The anatomy of a DQG certificate for AlP⁻, (9e, 8o)

The bond length is set to 2.12 Å. H is the Coulomb Hamiltonian of 9 electrons in the 8 natural orbitals of a ²A₁ CASSCF/cc-pVTZ solution, with 10 inner orbitals (6 a₁, 2 b₁, 2 b₂) kept full. This finite model is defined by its integrals in double precision, and its lower bounds say nothing about the continuum.

Orbitals (C2v labels; main atomic weights):
1 (a₁): mainly s (σ); P 3s 72%, Al 3s 13%
2 (a₁): σ; Al 3s 48%, P 3p 40%
3 (b₁), 4 (b₂): π; P 3p 68%, Al 3p 31%
5 (a₁): σ; Al 3p 44%, P 3p 33%
6 (b₁), 7 (b₂): π*; Al 3p 65%, P 3p 32%
8 (a₁): σ*; Al 3p 38%, P 3p 25%, Al 3s 17%

The determinant Φ with occupations |22221000⟩ and unpaired spins up lies at −582.6311 hartree. E is H's lowest doublet eigenvalue, in millihartree (mEh) from there, and −E will be called the correlation energy. Which spin and symmetry blocks of the D, Q and G conditions carry the lower bound, and which squares hold its slack?

Energy bounds are rounded outwards (lower ones down, upper ones up). The gaps and percentages that follow come from the printed numbers, except the channels' shares in Φ and Ψ, which are rounded to add up to 100%.

⟨H⟩ is linear in the one- and two-electron density matrices (the moments), so its minimum under conditions that every state obeys is a lower bound, here certified in interval arithmetic. The minimizing moments are called the optimum. With annihilators a, occupations n = a†a and their total N, ⟨B†B⟩ ≥ 0 for any linear combination B of monomials aa (D), a†a† (Q) or a†a (G). For aaa (T1) or a†aa (T2), the three-electron terms cancel in ⟨B†B + BB†⟩ ≥ 0. T2′ is ⟨B†B + CC†⟩ ≥ 0, where C is of type a†aa and B adds single annihilators to it. The moments are averaged over the doublet (Φ's and Ψ's below, too), and obey the sum rules ⟨S²⟩ = 3/4 and ⟨X(N − 9)⟩ = 0 for X = 1 or a†a. So the 9 electrons form 12 singlet and 24 triplet pairs, and the 7 holes 15/2 and 27/2. The singlet operators are P(p,q) = (a_p↑a_q↓ + a_q↑a_p↓)/√2, P(p,p) = a_p↑a_p↓ and C(p,q) = (a†_p↑a_q↑ + a†_p↓a_q↓)/√2, and the triplets are represented by R(p,q) = a_p↑a_q↑ and M(p,q) = a†_p↑a_q↓. Each condition thus splits into a singlet and a triplet channel, which are matrices with a row for each operator.

Full CI (616 ²A₁ functions) gives a state Ψ with the leading weights |22221000⟩ 0.890, |22111110⟩ 0.017, |22201020⟩ 0.015, |22021200⟩ 0.015, |21122100⟩ 0.012, |21212010⟩ 0.012 and occupations 1.992, 1.938, 1.926, 1.926, 1.022, 0.082, 0.082, 0.032. Another doublet lies only about 27 mEh higher, so an optimum may resemble a mixture of states more than Ψ. Ψ proves E ≤ −81.286 and is numerically exact, so a lower bound's gap to that is its own slack. DQG gives E ≥ −107.8 in 0.1 s, a gap of 26.514 mEh, or 33% of the correlation energy.

The multipliers found write H − L = Σ w B†B, with L the bound and w ≥ 0 in mEh, up to the sum rules and the spin average. So in Φ the squares add up to −L = 107.8 mEh. These are the largest, with the leading terms of each normalized B (all such details are uncertified).
block | terms of B that annihilate Φ | its other terms | w | ⟨B†B⟩ in Φ | product
G singlet A₁ | 0.43 C(3,6) − 0.43 C(4,7) + 0.41 C(5,8) + … | 0.21 C(5,2) + 0.18 C(6,3) − 0.18 C(7,4) − 0.16 C(5,5) + 0.12 C(8,5) + … | 634 | 0.10 | 63.4
Q singlet A₁ | 0.65 P†(1,1) − 0.52 P†(1,2) + 0.30 P†(2,2) + … | 0.09 P†(5,8) + 0.08 P†(6,6) + 0.08 P†(7,7) + 0.05 P†(8,8) | 461 | 0.019 | 8.76
D singlet A₁ | 0.55 P(8,8) + 0.54 P(6,6) + 0.54 P(7,7) + … | 0.16 P(2,2) − 0.09 P(2,5) + 0.08 P(3,3) + 0.08 P(4,4) + 0.04 P(1,1) + … | 131 | 0.044 | 5.76
G triplet A₁ | 0.49 M(1,8) − 0.39 M(1,1) + 0.37 M(8,8) + … | −0.08 M(6,3) + 0.08 M(7,4) − 0.04 M(8,1) − 0.03 M(8,2) − 0.02 M(8,5) + … | 304 | 0.016 | 4.86
That is 77% of the sum.

In Ψ they add up to the gap, and the bound would be exact if every B annihilated Ψ. These are the largest there.
block | terms of B that annihilate Φ | its other terms | w | ⟨B†B⟩ in Ψ | product
G singlet A₁ | 0.43 C(3,6) − 0.43 C(4,7) + 0.41 C(5,8) + … | 0.21 C(5,2) + 0.18 C(6,3) − 0.18 C(7,4) − 0.16 C(5,5) + 0.12 C(8,5) + … | 634 | 0.0046 | 2.92
G triplet A₁ | 0.49 M(1,8) − 0.39 M(1,1) + 0.37 M(8,8) + … | −0.08 M(6,3) + 0.08 M(7,4) − 0.04 M(8,1) − 0.03 M(8,2) − 0.02 M(8,5) + … | 304 | 0.0050 | 1.52
Q singlet A₁ | 0.65 P†(1,1) − 0.52 P†(1,2) + 0.30 P†(2,2) + … | 0.09 P†(5,8) + 0.08 P†(6,6) + 0.08 P†(7,7) + 0.05 P†(8,8) | 461 | 0.0026 | 1.20
Q singlet A₁ | 0.63 P†(1,8) + 0.51 P†(1,5) − 0.38 P†(2,2) + … | 0.07 P†(5,8) − 0.04 P†(6,6) − 0.04 P†(7,7) − 0.02 P†(8,8) | 181 | 0.0058 | 1.05
That is 25% of the sum.

Each channel's share of those two sums, over all its squares before rounding, and the bound without it:
channel | rows | in Φ | in Ψ | E ≥ without it | factor on the gap
D singlet | 36 | 6% | 8% | −111.4 | ×1.14
D triplet | 28 | < 1% | 5% | −108.6 | ×1.03
Q singlet | 36 | 18% | 22% | −138.1 | ×2.14
Q triplet | 28 | < 1% | 2% | −108.1 | ×1.01
G singlet | 64 | 65% | 39% | −571 | ×18.5
G triplet | 64 | 11% | 24% | −115.4 | ×1.29

Without the G singlet, the optimum violates G, for example on orbitals 3, 4 [π] and 6, 7 [π*]. Take B₁ = a†₇↑a₄↑, B₂ = a†₇↓a₄↓ and B₃ = a†₃↑a₆↑.
rounded mean of | Ψ | optimum
B₁†B₁ = n₄↑(1−n₇↑) = n₄↑ − n₄↑n₇↑ | 0.956 | 0.722
B₂†B₂ = n₄↓(1−n₇↓) = n₄↓ − n₄↓n₇↓ | 0.956 | 0.722
B₃†B₃ = (1−n₃↑)n₆↑ = n₆↑ − n₃↑n₆↑ | 0.034 | 0.209
B₁†B₂ = a†₄↑a₇↑a†₇↓a₄↓ = −a†₄↑a†₇↓a₇↑a₄↓ | 0.013 | 0.004
B₁†B₃ = a†₄↑a₇↑a†₃↑a₆↑ = a†₃↑a†₄↑a₇↑a₆↑ | 0.043 | 0.443
B₂†B₃ = a†₄↓a₇↓a†₃↑a₆↑ = a†₃↑a†₄↓a₇↓a₆↑ | 0.079 | 0.404
For B = B₁ + B₂ − 2B₃, the last column gives ⟨B†B⟩ = 0.722 + 0.722 + 4×0.209 + 2×0.004 − 4×0.443 − 4×0.404 = −1.100, against 1.586 in Ψ.

Without the Q singlet, the optimum violates Q, for example on orbital 5 [σ]. For B = a†₅↑a†₅↓, B†B = (1−n₅↑)(1−n₅↓) = 1 − n₅↑ − n₅↓ + n₅↑n₅↓ has the mean 0.005 in Ψ, but −0.085 in that optimum.

Without the G triplet, the optimum violates G, for example on orbital 2 [σ]. For B = a†₂↑a₂↓, B†B = (1−n₂↑)n₂↓ = n₂↓ − n₂↑n₂↓ has the mean 0.022 in Ψ, but −0.010 in that optimum.

Without the D singlet, the optimum violates D, for example on orbitals 5 [σ] and 8 [σ*]. Take B₁ = a₅↓a₅↑ and B₂ = a₈↓a₈↑.
rounded mean of | Ψ | optimum
B₁†B₁ = n₅↑n₅↓ | 0.028 | 0.267
B₂†B₂ = n₈↑n₈↓ | 0.003 | 0.011
B₁†B₂ = a†₅↑a†₅↓a₈↓a₈↑ | −0.002 | −0.069
In the last column the cross term's size exceeds the Cauchy–Schwarz limit √(0.267×0.011) = 0.054. For B = B₁ + 3B₂, ⟨B†B⟩ = 0.267 + 9×0.011 − 6×0.069 = −0.048, against 0.043 in Ψ.

Without the D triplet, the optimum violates D, for example on orbitals 5 [σ] and 8 [σ*]. For B = a₈↑a₅↑, B†B = n₅↑n₈↑ has the mean 0.006 in Ψ, but −0.006 in that optimum.

Dropping a single symmetry block of G gives these lower bounds, and factors on the gap.
symmetry | rows | singlet | triplet
A₁ | 24 | −554 (×17.8) | −114.4 (×1.25)
A₂ | 8 | −110.9 (×1.12) | −107.9 (×1.00)
B₁ | 16 | −112.7 (×1.18) | −108.6 (×1.03)
B₂ | 16 | −112.7 (×1.18) | −108.6 (×1.03)

Adding three-index channels to DQG, one at a time:
added | rows | E ≥ | gap closed | seconds
T1 doublet | 168 | −94.97 | 48% | 0.2
T1 quartet | 56 | −103.0 | 18% | 0.1
T2′ doublet | 520 | −82.919 | 94% | 1.0
T2′ quartet | 224 | −95.38 | 47% | 0.2
all four | 968 | −82.919 | 94% | 1.3